Resonant atoms and molecules on the strained honeycomb lattice at filling 2

Each site of the infinite strained honeycomb lattice (zigzag chains, joined by vertical bonds) holds any number of atoms a and molecules b, with n = n_a + 2n_b. A site has 2 zigzag bonds and 1 vertical bond.
H = −Σ_zigzag K_ij − ½ Σ_vertical K_ij + Σ u_i, with K_ij = a_i†a_j + ½b_i†b_j + h.c. and u = 30n(n − 1) − 15(b†a² + h.c.).
Bound e, the lowest energy per site at mean density ⟨n⟩ = 2.

Bounds and percentage ranges are rounded outwards (lower ends down, upper ends up). Gaps and other percentages come from the printed numbers.

Anderson's bound writes H as a sum of overlapping cluster Hamiltonians h, each at least its lowest level. A chemical potential handles the density: replacing u by v = u − 42n shifts e by −84. Each h conserves N = Σ n, so small N can be diagonalized (levels at or near the minimum are rounded down, to certified floors). For the tail of large N, h is bounded by a sum of one-site floors, since ±K_ij ≤ n_i + n_j, and b†a² + h.c. ≤ 4n_b + ¼n_a(n_a − 1) gives u ≥ −(225/4)n + (105/4)n².
A zigzag bond has h = −K₁₂ + 0.4(v₁ + v₂). For N = 0…6 the lowest levels are 0, −17.8, −33.7891, −36.0058, −36.32346, −13.1514, 13.2992. For whole n the floor is 10.5n² − 40.3n ≥ 30n − 116.4 on each end, so h ≥ 30N − 232.8, which is at least −22.8 from N = 7 on.
A vertical bond has 1/2 times the h of a zigzag bond.
So e ≥ 84 − 36.32346 + 1/2 × (−18.16173) ≥ 38.5956.

Trial states bound e from above. The best Gutzwiller product of one-site states that was found has n = 2. On-site energy 38.7868 and hopping 0 give e ≤ 38.7868. Products of clusters of 2 sites, holding 1/2 of the zigzag bonds, give 38.7566. Those of 3 sites, holding 2/3 of the zigzag bonds, give 38.7464. A pair gas starts from n = 2 everywhere, each site in its lowest state, with energy 38.7868. Exciting a bond to the normalized first-order correction to its two sites costs Δ = 68.08, with matrix element τ = 2.025 and 1.013 on zigzag and vertical bonds. Let ψ be the square root of a distribution that excites disjoint bonds with weight y² each, y = 0.03 and 0.015. As ψ ≥ 0 and no off-diagonal element of H is positive, other hops can be dropped, and a bond that is excited with probability w adds at most w(Δ − 2τ/y). The monomer–dimer recursion gives w ≥ 0.0008971 and 0.0002241. With 1 and 1/2 bonds per site that adds at most −0.0675, so e ≤ 38.7193.

In the table, a cluster's bonds first have equal weights within a class, each with its share of its ends. Then each u, n and bond gets its own weight. The chemical potential is optimized for every entry. Sectors up to the listed N (lower for a row's smaller clusters) are certified one by one, on symmetric states, which hold the lowest level by Perron–Frobenius. A star is all the bonds at one site. An asterisk means that the tail's floor is reached, so a higher N could do better. Gaps from the reweighted bounds to 38.7193 are relative to T = 0.136, the size of the retained hopping energy in the pair gas.
clusters | sites | N ≤ | states in the largest sector | e ≥ (equal) | e ≥ (reweighted) | gap | seconds
bonds | 2, 2 | 18 | 195 | 38.5956 | 38.5956 | 91% | 0.3
pairs of adjacent bonds of one class + vertical bonds | 3, 2 | 14 | 1124 | 38.6449 | 38.6673 | 38% | 1
stars | 4 | 18 | 27742 | 38.6855 | 38.7086* | 7.9% | 21

For the stars, leaving the weights of n or of u unoptimized gives 38.6910 or 38.6866. With all weights free, also making equivalent sites agree on every P(n) up to n = 5 gives 38.7133. Thus 38.7133 ≤ e ≤ 38.7193, and the Gutzwiller bound is too high by 49% to 55% of T.

With the hopping scaled by s, using reweighted pairs of adjacent bonds of one class + vertical bonds (the Gutzwiller bound stays at 38.7868):
s | e ≥
1/4 | 38.7795
1/2 | 38.7576
3/4 | 38.7204
5/4 | 38.5975 (limited by the tail)
3/2 | 38.5099
2 | 38.2774
As e is concave in s, the true hopping energy at s = 1 is at least (38.5099 − 38.7193)/0.5 = −0.4188 and at most (38.7193 − 38.7795)/0.75 < −0.0802.